Error bounds on the double occupancy of C1 in nitroethylene

Nitroethylene, C₂H₃NO₂, is the planar all-trans zigzag CH₂–CH(NO₂), numbered 1 to 2 in that order, with N3(O4, O5) on C2. Its chain bonds lie in the yz plane at ±30° to +y, with the even atoms towards +z, and all its angles are 120°, with the zigzag continued by the NO₂ on C2. It has C1–C2 = 1.33, C2–N3 = 1.45, N3–O4 = 1.23 and C–H = 1.09 Å. Ĥ is the Coulomb Hamiltonian of 6 π electrons (32 more are frozen) in 5 orbitals: π₁² π₂² π₃² of Hartree–Fock (RHF) in cc-pVDZ, and the 2 virtual π combinations closest to the STO-3G space. Its rounded integrals define a finite-basis problem, not the continuum one. Energies are in mEh, with totals counted from E(RHF) = −281.519 Eh. The Fock levels are π₁ −714 (53% on N3), π₂ −441 (53% on O5), π₃ −435 (46% on C2), π₄ 111 (31% on N3) and π₅ 276 (40% on C2). Percentages are uncertified weights of orbitals on atoms and, below, of vectors in excitations i → a of the RHF determinant (only the largest are listed).

ψ is the lowest of 50 ¹A′ states (in Cs), and A is the double occupancy of C1, n↑n↓ in its atomic π orbital. Operators are projected on these states. Atomic orbitals are the valence STO-3G functions, projected on the active orbitals and Löwdin-orthogonalized. Enclose ⟨A⟩ in ψ from the means E, a and standard deviations σ, Δ of Ĥ, A in trial states φ: Ritz vectors in the Hartree–Fock determinant's Krylov spaces. A sharp floor under the second level may be used. Bounds are rounded outwards. Widths are taken from the printed bounds; other table entries, intermediate steps and diagnostics use unrounded values.

As an exception, ratios quoted in the text come from the printed numbers. Bounds on sin θ are rounded up, and the worst-case cos θ down.

On the ¹A′ states, verified factorizations give A₋ = 0 ≤ A ≤ A₊ = 1. The determinant's Δ² = 0.384² is 31% π₃ → π₅, 22% π₃ → π₄ and 15% π₃² → π₄ π₅, and its σ² = 239² is 22% π₂² → π₄², 16% π₃² → π₅² and 15% π₁² → π₄². The second ¹A′ level (39% π₂ → π₄), rounded down, is β = 231. A verified Cholesky factorization of Ĥ − β plus a rank-one term proves that only ψ lies below it (this step needs the whole matrix, and is not timed below).

Write ψ = φ cos θ + χ sin θ, with χ ⊥ φ. Any admixture of levels above β adds to the spread of φ's energy, so (Temple, Eckart) tan θ ≤ σ/(β − E), which for Krylov 2 is 84.37/(231 + 60.2): at worst, sin θ = 0.2783 and cos θ = 0.9604. If B ⪰ 0 has mean b in φ, Cauchy–Schwarz gives ⟨B⟩ ≥ ⟨ψ|B|φ⟩²/b ≥ (b cos θ − Δ sin θ)²/b for a positive bracket (Weinhold). Here a = 0.120 and Δ = 0.3245. For B = A the bracket is 0.120×0.9604 − 0.3245×0.2783 = 0.025, which adds next to nothing to A₋. For B = 1 − A the bracket is 0.880×0.9604 − 0.3245×0.2783 = 0.755, so ⟨A⟩ ≤ 1 − 0.755²/0.880 ≈ 0.36.

The same steps for each trial state, with the milliseconds taken to find it, give:
φ | dimension | ms | E | σ | a | Δ | sin θ ≤ | lower | upper
RHF | 1 | <0.1 | 0.0 | 239 | 0.180 | 0.384 | 0.720 | A₋ | 0.90
Krylov 2 | 2 | 0.2 | −60.2 | 84.4 | 0.120 | 0.324 | 0.279 | A₋ | 0.36
Krylov 4 | 4 | 0.4 | −68.7 | 20.4 | 0.106 | 0.308 | 0.0678 | 0.068 | 0.152
Krylov 6 | 6 | 0.5 | −69.2 | 5.38 | 0.116 | 0.320 | 0.0180 | 0.104 | 0.128
Krylov 8 | 8 | 0.6 | −69.2 | 1.16 | 0.1176 | 0.322 | 0.00385 | 0.1150 | 0.1201
Krylov 12 | 12 | 0.7 | −69.2 | 0.0597 | 0.11755 | 0.322 | 0.000199 | 0.11742 | 0.11768

The RHF value, 0.179947, is first excluded by Krylov 4, and Krylov 12 proves that correlation in this space lowers ⟨A⟩ by 0.06226 to 0.06253. The width at Krylov 12 is 0.42% of 0.0624, the distance from RHF's 0.1799 to the uncertified true 0.1175.

Diagonalization (uncertified) gives E₀ = −69.18 and ⟨A⟩ = 0.117549, and locates the slack. For some of the trial states, the table compares the bound on sin θ that an exact E₀ would allow with the true value, and then shows what the error χ is made of and how much it changes ⟨A⟩:
φ | E − E₀ | Eckart's √((E − E₀)/(β − E₀)) | true sin θ | χ | unsigned cosine of χ and (A − a)φ | linear term, sin 2θ ⟨χ, Aφ⟩ | ⟨A⟩ − a
Krylov 2 | 8.9 | 0.18 | 0.13 | 44% doubles | 0.016 | −0.0013 | −0.0020
Krylov 4 | 0.51 | 0.042 | 0.031 | 73% singles | 0.57 | 0.011 | 0.011
Krylov 6 | 0.028 | 0.0097 | 0.0065 | 48% singles | 0.44 | 0.0018 | 0.0019
Krylov 8 | 0.0015 | 0.0023 | 0.0017 | 60% singles | 0.018 | −1.9×10⁻⁵ | −1.9×10⁻⁵

At Krylov 4, the bound on sin θ is 2.2 times the truth: it allows for an error only 300 above E₀, while the root-mean-square excitation is 655.

With Krylov 12's sin θ ≤ 0.000199, the same quantity at some other places is bounded too:
place | range | RHF | a | Δ | lower | upper
C2 | [0, 1] | 0.3041 | 0.20420 | 0.403 | 0.20404 | 0.20437
N3 | [0, 1] | 0.277 | 0.29758 | 0.457 | 0.29740 | 0.29777
O4 | [0, 1] | 0.5743 | 0.46773 | 0.499 | 0.46753 | 0.46794
O5 | [0, 1] | 0.548 | 0.43597 | 0.496 | 0.43577 | 0.43617

This proves the order C1 < C2 < N3 < O5 < O4, whereas RHF puts C2 above N3.

Varying C1–C2, with new orbitals, Krylov 12 gives:
C1–C2 | β − E | σ | sin θ ≤ | range | a | Δ | lower | upper
1.20 Å | 325 | 0.0477 | 0.000147 | [0, 1] | 0.13688 | 0.344 | 0.13677 | 0.13698
1.33 Å | 300 | 0.0597 | 0.000199 | [0, 1] | 0.11755 | 0.322 | 0.11742 | 0.11768
1.50 Å | 253 | 0.0903 | 0.000358 | [0, 1] | 0.09269 | 0.290 | 0.09248 | 0.09290
1.60 Å | 229 | 0.116 | 0.000509 | [0, 1] | 0.07870 | 0.269 | 0.07842 | 0.07898

So ⟨A⟩ falls at each step from 1.20 Å to 1.60 Å.